Ground-state conditions that use the Hamiltonian: 6 electrons in 7 orbitals of V(CN)F₄

V(CN)F₄, trigonal bipyramidal at the metal. Bond lengths in Å: V–C 2.00; C–N 1.17; V–F6 1.83. We keep 6 electrons in 7 localized RHF/6-31G orbitals, and freeze the other 66. Filled in the mean field: 1 = σ(V–F6), 2 = σ(V–C), 3 = πz(C–N). Empty: 4 = dyz(V), 5 = σ*(V–F6), 6 = σ*(V–C), 7 = πz*(C–N).

H = Σ h_pq E_pq + ½ Σ (pq|rs)(E_pq E_rs − δ_qr E_ps), where E_pq = a_p†a_q + b_p†b_q, and a and b annihilate up and down electrons. Our bounds are for this finite model, defined by these rounded integrals, with h_pq = h_qp, (pq|rs) = (qp|rs) = (rs|pq) and all others zero. Repulsion integrals under 8 were replaced by their mean field. All energies are in millihartree.
h11 = −2651, h22 = −2630, h33 = −2124, h44 = −2104, h55 = −1989, h66 = −1928, h77 = −1800, h12 = −6, h13 = 11, h15 = 18, h16 = −5, h17 = −12, h23 = 24, h24 = 16, h25 = −9, h26 = 133, h27 = 26, h34 = −30, h37 = −233, h45 = 1, h47 = −6, h56 = 51, h57 = −4
(11|11) = 787, (11|22) = 280, (11|33) = 185, (11|44) = 377, (11|55) = 421, (11|66) = 332, (11|77) = 188, (22|22) = 586, (22|33) = 370, (22|44) = 395, (22|55) = 355, (22|66) = 429, (22|77) = 400, (33|33) = 497, (33|44) = 220, (33|55) = 200, (33|66) = 255, (33|77) = 517, (44|44) = 634, (44|55) = 556, (44|66) = 514, (44|77) = 220, (55|55) = 581, (55|66) = 470, (55|77) = 200, (66|66) = 494, (66|77) = 267, (77|77) = 558
(15|15) = 86, (16|16) = 26, (23|23) = 27, (24|24) = 8, (26|26) = 114, (27|27) = 39, (34|34) = 18, (37|37) = 159, (45|45) = 20, (46|46) = 12, (56|56) = 22, (67|67) = 12
(11|15) = −122, (11|16) = 69, (11|17) = 12, (11|23) = −12, (11|24) = −8, (11|26) = 45, (11|27) = −13, (11|34) = 30, (11|37) = 32, (11|56) = −48, (22|15) = 41, (22|16) = −29, (22|26) = −74, (22|34) = 8, (22|37) = 114, (22|47) = −19, (33|15) = 11, (33|16) = −10, (33|26) = −80, (33|34) = −46, (33|37) = −28, (44|12) = −25, (44|15) = 90, (44|16) = −48, (44|26) = 121, (44|34) = 64, (44|37) = 41, (44|47) = −21, (44|56) = −8, (55|12) = −21, (55|15) = 73, (55|16) = −30, (55|26) = 110, (55|34) = 56, (55|37) = 36, (55|47) = −17, (66|12) = −18, (66|15) = 66, (66|16) = −41, (66|26) = 63, (66|34) = 39, (66|37) = 60, (66|47) = −20, (77|12) = 8, (77|15) = 10, (77|16) = −10, (77|26) = −96, (77|34) = −49, (77|37) = −30
(12|15) = −9, (12|26) = −15, (15|16) = −44, (15|26) = 29, (15|34) = 13, (15|56) = 11, (16|26) = −14, (23|27) = 31, (23|36) = −12, (23|67) = −16, (25|56) = 8, (26|34) = 31, (26|37) = −37, (27|36) = −15, (27|67) = −20, (34|37) = 11, (36|67) = 8, (37|47) = −25

We want to raise a lower bound on the energy E of the lowest singlet by using that it is an eigenstate, and not just any state. The variational 2-RDM (two-electron reduced density matrix) lower bound, or bootstrap, is a semidefinite program. Its unknowns are the one- and two-body moments (expectation values), and it minimizes ⟨H⟩ under conditions that the true state meets. The moments that it finds, the minimizer, need not be those of any state. They can be taken real, and averaged over spin rotations. They obey the sum rules ⟨N⟩ = 6, ⟨E_pq N⟩ = 6⟨E_pq⟩ and ⟨S²⟩ = 0, with ⟨b_p†a_q S₊⟩ = 0 since S₊ = Σ a_p†b_p annihilates a singlet. The usual conditions are ⟨O†O⟩ ≥ 0 for every O that removes two electrons (the P condition), adds two (Q) or moves one (G), and each splits into a singlet and a triplet block by the spin of O. We first tried the removal, attachment and spin-flip conditions below on top of P, Q and G, with thresholds just under the exact ones, but together they closed under 1% of the gap. So, to give them more to do, we start with P and Q alone. At each step we try further conditions, going on to larger ones, up to a limit, if none gains much. We shortlist them by their results, and from that list keep the cheapest that gains at least two thirds as much as the best.

For orbital 1, say, α1 = a1†a1, β1 = b1†b1, α1′ = 1 − α1, n1 = E11, m1 = 2 − n1, S1 is its spin, and z1, s1 and d1 project on zero, single and double occupation. A configuration lists the number of electrons in each orbital. The upper bound comes from a trial state, here the lowest singlet eigenvector, at −9720.977. Its main configurations, with their weights rounded down, are 2220000 91.1%, 2200002 3.1%, 2211000 1.1%, 2020020 0.99%, 2111010 0.89%, 2201001 0.60%. Numbers are computed in floating point unless they are called proved. Proved bounds are rounded outwards. Unproved energies and gains can be off by 1 in their last digit, as we round them so that they add up. Working uses the printed numbers, an expectation value given without working uses the unrounded moments, and a 0 may be a small number rounded.

If O takes the state into sectors whose energies are all at least E + Δ, then ⟨O†[H, O]⟩ ≥ Δ⟨O†O⟩. With O a combination of single annihilators (removal) or creators (attachment), this is a matrix condition on the two-body moments, as in the extended Koopmans theorem. For spin flips, O is a combination of the a_p†b_q, and we add the same inequality for O†, which cancels the three-body terms.

We need proved thresholds Δ. The trial state proves E ≤ −9720.977, and P, Q and G prove these bounds on the neighbouring sectors, all rounded outwards.
Removing an electron gives a doublet, at least −9166.125. So removal energies are at least −9166.125 − (−9720.977) ≥ 554.
Adding an electron gives a doublet, at least −9923.743. So attachment energies are at least −9923.743 − (−9720.977) ≥ −203.
Flipping a spin gives a triplet, at least −9637.898. So spin-flip energies are at least −9637.898 − (−9720.977) ≥ 83.

Step 1. P and Q give −10175.384, which leaves a gap of 454.407. We show a few of the moments, rounded, in units of 10⁻³. We mostly pick ones that differ a lot from the trial state's, or that a test below depends on.
moment | meaning | trial state | minimizer
m1 | holes in σ(V–F6) | 17 | 1001
m2 | holes in σ(V–C) | 41 | 1080
n5 | electrons in σ*(V–F6) | 14 | 941
z1 | σ(V–F6) empty | 6 | 3
m1m2 | holes in σ(V–F6) times holes in σ(V–C) | 3 | 3245
E51 | an electron from σ(V–F6) to σ*(V–F6) | 31 | 7
E62 | an electron from σ(V–C) to σ*(V–C) | 10 | −262
Against the trial state, the minimizer changes the terms of H that move no electrons by +39.58. Among the others, it saves most on moving an electron from σ(V–C) to σ*(V–C) (−264.19), then an electron from σ(V–F6) to σ*(V–F6) (−140.61), then an electron from πz(C–N) to dyz(V) (−116.51).
With K = n4 + n5 + n6 + n7 electrons excited, ⟨K(K − 1)⟩/⟨K⟩ would be 1 for double excitations alone. It is 1.00 in the trial state and 2.74 in the minimizer, whose excitations come in larger bunches.

The largest Δ at which each condition holds in the trial state is 572 for removal, −121 for attachment and 102 for spin flips, and in the minimizer 766, −285 and 2. That leaves out the eigenvectors of the right-hand side's matrix with eigenvalues under 0.0001.

At each step we search separately for broken removal, attachment and spin-flip inequalities, and reserve up to two numbered tests for them in this step, and up to one in each later step, even if other kinds of test promise more. To find the other numbered tests, we scan thousands of simple inequalities at the minimizer, and pick a few that it breaks, favouring short ones with a large estimated gain.

(1) This tests the energy of adding an electron to σ(V–F6), σ*(V–F6) and σ*(V–C), with O = 6 a1† − 2 a5† + a6†. We write out the commutator's largest terms, with the moments as plain numbers, and add the others last.
⟨O†[H, O]⟩ = ⟨−19683 m1 − 4729.5 m1m2 + 7626.5 m1n5 + 6102 m1n4 − 2961 E51m2 + 3294 m1n7 + 2118 E51n7 + …⟩ = −19683(1.0008) − 4729.5(3.2452) + 7626.5(1.877) + 6102(1.9849) − 2961(2.0453) + 3294(1.0622) + 2118(1.3257) + 2626.68 ≈ −5742.85
⟨O†O⟩ = ⟨5 + 18 m1 − 2 n5 − ½ n6 + 12 E51 − 6 E61 + 2 E65⟩ = 20.5334
With Δ = −203, ⟨O†[H, O]⟩ − Δ⟨O†O⟩ = −5742.85 + 203(20.5334) ≈ −1574.57, which is impossible. The trial state gives 614.79. Mixing in 1574.57/2189.36 ≈ 72% of the trial state would repair it, so alone it can close at most that much of the gap.

(2) This tests the energy of flipping a spin in σ(V–F6) and σ*(V–F6), with O = a1†b1 + a5†b5.
⟨[O†, [H, O]]⟩ = ⟨−48 E65m1 − 29 E61m2 + 44 E61E15 − (32/3) E62n5 + 10 E61n7 + 69 E61m1 + 14 E61E26 + …⟩ = −48(−0.4336) − 29(−0.5528) + 44(−0.191) − (32/3)(−0.4714) + 10(−0.3522) + 69(0.0474) + 14(−0.1784) + (−8.83) ≈ 21.89
⟨O†O + OO†⟩ = ⟨m1 + n5 − 2 z1 − 2 d5 + (8/3) S1·S5⟩ = 1.935
With Δ = 83, ⟨[O†, [H, O]]⟩ − Δ⟨O†O + OO†⟩ = 21.89 − 83(1.935) = −138.715, which is impossible. The trial state gives 3.31.

(3) An orbital that is empty or doubly occupied acts as a spin ½ (Anderson's pseudospin), which adding a pair flips. W = ¼[(n1 − 1)(n2 − 1) − (E12² + E21²)] is a product of the pseudospins of σ(V–F6) and σ(V–C). It is ¼ or −¾ if neither is singly occupied, and otherwise 0. So W ≤ ¼(1 − s1).
⟨¼(1 − s1) − W⟩ = ⟨¼ m2 + ½ z1 − ¼ m1m2 + ½ E21²⟩ = ¼(1080) + ½(3) − ¼(3245) + ½(5) ≈ −537, which is impossible. The trial state gives 14.2.

Erdahl's T1 condition is ⟨O†O + OO†⟩ ≥ 0 for any sum O of products of three annihilators. The three-body terms cancel. T2 is like T1, but for products of a creator followed by two annihilators. Braces limit O to some orbitals. Three sets in braces give the orbitals for each of O's three factors. Doublet or quartet limits O to that spin. We can ask that a few orbitals have a positive reduced density matrix, with only the electron numbers and spins that the other orbitals can complete. Its higher moments are new unknowns, shared with any other condition on those orbitals.
A condition's cost is its number of Lagrange multipliers: one for an equation or inequality, and r(r + 1)/2 for each spin block with r rows, which makes 3724 for P, Q and G. Its least eigenvalue is that of its matrix at the current minimizer, in the moments' units, with a row for each distinct product of operators. Its gain is the rise in the bound when we add it and solve again. A density matrix has a row for each allowed state. Higher moments are chosen to make the least eigenvalue as large as possible, even where kept conditions share them.
To search for good orbitals for a type of condition, we estimate the gains of many choices, solve with up to three of the most promising, and list the best. Other candidates may just take the orbitals of a numbered test. In all we solve with 14 conditions, and list 11.
condition | cost | least eigenvalue | gain
(2) alone | 1 | – | 146.448
(1) alone | 1 | – | 30.704
density matrix of {1,2} | 15 | −286 | 79.382
removal energies ≥ 554 | 28 | – | 0.000
attachment energies ≥ −203 | 28 | – | 32.514
(3) for every choice of orbitals | 42 | – | 124.564
quartet T2 on {1,2,5} | 45 | −875 | 131.845
T1 on {2,7}{3,7}{2,3,4,6} | 281 | −500 | 353.305
spin-flip energies ≥ 83 | 1225 | – | 292.265
singlet G | 1225 | −2000 | 441.500
triplet G | 1225 | −1000 | 208.450
We keep T1 on {2,7}{3,7}{2,3,4,6}, and the gap falls to 101.102.

Step 2.
moment | meaning | trial state | minimizer
n4 | electrons in dyz(V) | 33 | 352
m2n5 | holes in σ(V–C) times electrons in σ*(V–F6) | 2 | 187
S3·S4 | spin correlation of πz(C–N) and dyz(V) | −17 | −209
E62 | an electron from σ(V–C) to σ*(V–C) | 10 | −36
E43n4 | an electron from πz(C–N) to dyz(V), times electrons in dyz(V) | −9 | −95
⟨K(K − 1)⟩/⟨K⟩ is 2.00, against 1.00 in the trial state.

(4) This tests the energy of flipping a spin in πz(C–N) and dyz(V), with O = a3†b4 + a4†b3 + 5 a4†b4.
⟨[O†, [H, O]]⟩ = ⟨1020 E43 + 392 + 230 E62E43 − 149 m3 + 1183 E74 + 430 E43n4 − (518/3) S3·S4 + …⟩ = 1020(0.4575) + 392 + 230(−0.7103) − 149(0.4253) + 1183(0.0412) + 430(−0.0946) − (518/3)(−0.209) + (−3.77) ≈ 672.29
⟨O†O + OO†⟩ = ⟨2 − m3 + 24 n4 − 50 d4 + m3n4 + (4/3) S3·S4 + 10 E43 − 20 E43n4 − 2 E43²⟩ = 16.1884
With Δ = 83, ⟨[O†, [H, O]]⟩ − Δ⟨O†O + OO†⟩ = 672.29 − 83(16.1884) ≈ −671.35, which is impossible. The trial state gives 154.95. So alone it can close at most 671.35/826.3 ≈ 81% of the gap.

(5) X = n4 + n5 − m2, the electrons in σ(V–C), dyz(V) and σ*(V–F6) less 2, takes integer values, so X² ≥ X.
⟨X⟩ = ⟨n4 + n5 − m2⟩ = 352 + 123 − 126 = 349
⟨X²⟩ = ⟨m2 + n4 + n5 + 2 z2 + 2 d4 + 2 d5 − 2 m2n4 − 2 m2n5 + 2 n4n5⟩ = 126 + 352 + 123 + 2(39) + 2(16) + 2(32) − 2(194) − 2(187) + 2(86) = 185
⟨½X(X − 1)⟩ = ½(185) − ½(349) = −82, which is impossible. The trial state gives 46.

The stability condition is ⟨[O†, [H, O]]⟩ ≥ 0 for every combination O of the E_pq, which keeps N and S and so can't lower the energy.
We solve with 14 conditions, and list 10.
condition | cost | least eigenvalue | gain
(4) alone | 1 | – | 19.766
removal energies ≥ 554 | 28 | – | 0.000
attachment energies ≥ −203 | 28 | – | 5.212
quartet T2 on {2,4,6} | 45 | −73 | 9.697
T1 on {4}{2,6}{1,2,5,6} | 93 | −96 | 27.849
density matrix of {2,4,5} | 105 | −2.2 | 2.979
singlet G | 1225 | −574 | 94.316
spin-flip energies ≥ 83 | 1225 | – | 25.145
stability condition | 1225 | – | 0.000
triplet G | 1225 | −29 | 6.777
The last addition has cut the gain of triplet G from 208.450 to 6.777. We keep singlet G, and the gap falls to 6.786.

Step 3. The unit is now 10⁻⁴.
moment | meaning | trial state | minimizer
z1 | σ(V–F6) empty | 63 | 116
m1n7 | holes in σ(V–F6) times electrons in πz*(C–N) | 13 | 217
n6n7 | electrons in σ*(V–C) times electrons in πz*(C–N) | 75 | 330
S1·S5 | spin correlation of σ(V–F6) and σ*(V–F6) | −32 | −82
E72E63 | electrons from σ(V–C) to πz*(C–N) and from πz(C–N) to σ*(V–C) | 477 | 1069
⟨K(K − 1)⟩/⟨K⟩ is 1.57, against 1.00 in the trial state.

(6) W = 3 S1·S5 − S1·S2 vanishes unless σ(V–F6) has an unpaired electron. If only orbital 5 has one too, W ≥ −9/4, and if only 2 has, W ≥ −¼. If both have, W is ½ in the quartet and −½ ± ½√13 in the doublets. So, rounding down, W ≥ −(19/8) s1.
⟨(19/8) s1 + 3 S1·S5 − S1·S2⟩ = (19/8)(−8) + 3(−82) − 11 = −276, which is impossible. The trial state gives 27.1.

We solve with 10 conditions, and list 7.
condition | cost | least eigenvalue | gain
removal energies ≥ 554 | 28 | – | 0.000
attachment energies ≥ −203 | 28 | – | 0.000
(6) for every choice of orbitals | 210 | – | 0.848
quartet T2 on {1,5,6,7} | 300 | −79 | 1.069
T1 on {1}{2,4,7}{2,3,5,6} | 342 | −74 | 1.194
triplet G | 1225 | −121 | 2.011
spin-flip energies ≥ 83 | 1225 | – | 0.000
We keep triplet G, and the gap falls to 4.775.

Step 4.
moment | meaning | trial state | minimizer
m1n5 | holes in σ(V–F6) times electrons in σ*(V–F6) | 245 | 301
m1n6 | holes in σ(V–F6) times electrons in σ*(V–C) | 83 | 139
m1n7 | holes in σ(V–F6) times electrons in πz*(C–N) | 13 | 251
n5n7 | electrons in σ*(V–F6) times electrons in πz*(C–N) | 11 | 186
E72E63 | electrons from σ(V–C) to πz*(C–N) and from πz(C–N) to σ*(V–C) | 477 | 688
Against the trial state, the minimizer changes the terms of H that move no electrons by +7.85. Among the others, it saves most on moving two electrons from σ(V–C) and πz(C–N) to σ*(V–C) and πz*(C–N) (−1.74), then a pair from σ(V–C) to σ*(V–C) (−1.24), then two electrons from σ(V–C) and πz(C–N) to dyz(V) and σ*(V–C) (−1.20).
⟨K(K − 1)⟩/⟨K⟩ is 1.49, against 1.00 in the trial state.

(7) X = α5 + α6 − α1′ takes integer values, so X(X − 1) ≥ 0.
⟨½X(X − 1)⟩ = ⟨α1′ − α1′α5 − α1′α6 + α5α6⟩ = 109 − 88 − 36 + 6 = −9, which is impossible. The trial state gives 0.1.

We solve with 12 conditions, and list 8.
condition | cost | least eigenvalue | gain
(7) alone | 1 | – | 0.100
removal energies ≥ 554 | 28 | – | 0.000
attachment energies ≥ −203 | 28 | – | 0.000
quartet T2 on {2,3,6} | 45 | −15 | 0.111
density matrix of {1,5,6} | 105 | −0.59 | 0.128
T1 on {1}{2,4,7}{2,3,5,6} | 342 | −31 | 0.399
T1 on {6,7}{2,3,7}{3,4,6,7} | 423 | −35 | 1.412
spin-flip energies ≥ 83 | 1225 | – | 0.000
We keep T1 on {6,7}{2,3,7}{3,4,6,7}, and the gap falls to 3.363.

Step 5.
moment | meaning | trial state | minimizer
m1n7 | holes in σ(V–F6) times electrons in πz*(C–N) | 13 | 220
m2n6 | holes in σ(V–C) times electrons in σ*(V–C) | 622 | 696
n5n7 | electrons in σ*(V–F6) times electrons in πz*(C–N) | 11 | 186
E62 | an electron from σ(V–C) to σ*(V–C) | 96 | 55
E72² | a pair from σ(V–C) to πz*(C–N) | −417 | −656
⟨K(K − 1)⟩/⟨K⟩ is 1.39, against 1.00 in the trial state.

(8) This tests the amplitude for moving a pair from σ(V–C) to πz*(C–N) with the T1 operators u = a2b2a6, v = a3b3a6, w = a1b1a6 and x = a6a7b7, writing (u,v) for ⟨u†v + vu†⟩.
(u,u) = ⟨α2β2α6 + α2′β2′α6′⟩ = ⟨α6 + α2′β2′ − α2′α6 − β2′α6⟩ = 218 + 135 − 208 − 140 = 5
(v,v) = ⟨α3β3α6 + α3′β3′α6′⟩ = ⟨α6 + α3′β3′ − α3′α6 − β3′α6⟩ = 218 + 426 − 56 − 61 = 527
(w,w) = ⟨α1β1α6 + α1′β1′α6′⟩ = ⟨α6 + α1′β1′ − α1′α6 − β1′α6⟩ = 218 + 79 − 34 − 31 = 232
(x,x) = ⟨α6α7β7 + α6′α7′β7′⟩ = ⟨1 − α6 − α7 − β7 + α6α7 + α6β7 + α7β7⟩ = 10000 − 218 − 393 − 393 + 25 + 44 + 340 = 9405
(u,v) = ⟨a3†b3†b2a2⟩ = 37
(u,w) = ⟨a2†b2†b1a1⟩ = 18
(u,x) = ⟨a7†b7†b2a2⟩ = −328
(v,w) = ⟨a3†b3†b1a1⟩ = −10
(v,x) = ⟨a7†b7†b3a3⟩ = −1743
(w,x) = ⟨a7†b7†b1a1⟩ = 4
For O = 19u + 2v − w + x, (O,O) = 361(5) + 4(527) + 232 + 9405 + 76(37) − 38(18) + 38(−328) − 4(−10) + 4(−1743) − 2(4) = −3726, which is impossible. The trial state gives 5515. So alone it can close at most 3726/9241 ≈ 40% of the gap.

We solve with 29 conditions, and list 12. From a long list like this one we also drop some at random, but never the best of all.
condition | cost | least eigenvalue | gain
(8) alone | 1 | – | 0.070
attachment energies ≥ −203 | 28 | – | 0.000
removal energies ≥ 554 | 28 | – | 0.000
quartet T2 on {2,3,6,7} | 300 | −12 | 0.168
T1 on {1}{2,4,7}{2,3,5,6} | 342 | −25 | 0.178
T1 on {1}{2,4,7}{2,3,5,6,7} | 429 | −26 | 0.198
T1 on {2,3,4,6,7} | 875 | −24 | 0.778
T1 on {2,6}{2,3,6,7}{1,3,4,6,7} | 1008 | −26 | 0.580
spin-flip energies ≥ 83 | 1225 | – | 0.000
T1 on {1,2}{1,2,3,5,6}{1,3,4,6,7} | 2167 | −34 | 0.576
quartet T2 on {2,3,5,6,7}†{2,4,6,7}{1,3,4,6,7} | 2485 | −26 | 0.822
T1 on {1,2,3,4,6,7} | 2695 | −45 | 1.385
We keep T1 on {1,2,3,4,6,7}, and the gap falls to 1.978.

How much does the threshold matter? The least spin-flip energy, from the sectors' lowest eigenvalues, is 97.5. We impose the spin-flip condition with several thresholds, valid or not.
Δ | bound at the start | with our other additions
33 | −9995.676 | −9722.955
83 | −9883.119 | −9722.955
106 | −9864.145 | −9722.935
131 | −9848.083 | −9722.385
201 | −9802.620 | −9716.973
From Δ = 201 on, a result lies above the trial state's −9720.977. So a threshold that is only guessed can give a false bound.

T2′ extends T2 by letting each of its two squares add its own single annihilators, on any of the same orbitals, to O.
Our five additions cost 5849. Leaving out each addition in turn would lose 0.000, 49.732, 0.840, 0.000 and 1.385. So T1 on {6,7}{2,3,7}{3,4,6,7}, for one, could now be dropped. For comparison, P, Q and G leave 8.214 alone, or 0.260 with all of T2′.

For the conditions that we kept, the Lagrange multipliers write H as a constant plus terms with nonnegative expectation values (a sum-of-squares certificate, too long to print). Rounding them and the trial state, checking in exact arithmetic and rounding the result outwards proves −9722.956 ≤ E ≤ −9720.977.
Evaluating the certificate in the trial state shows where the remaining gap is, rounded so as to add up: 0.226 in P, 0.126 in Q, 0.690 in singlet G, 0.132 in triplet G and 0.804 in T1 on {1,2,3,4,6,7}. The other conditions have under 0.001 each.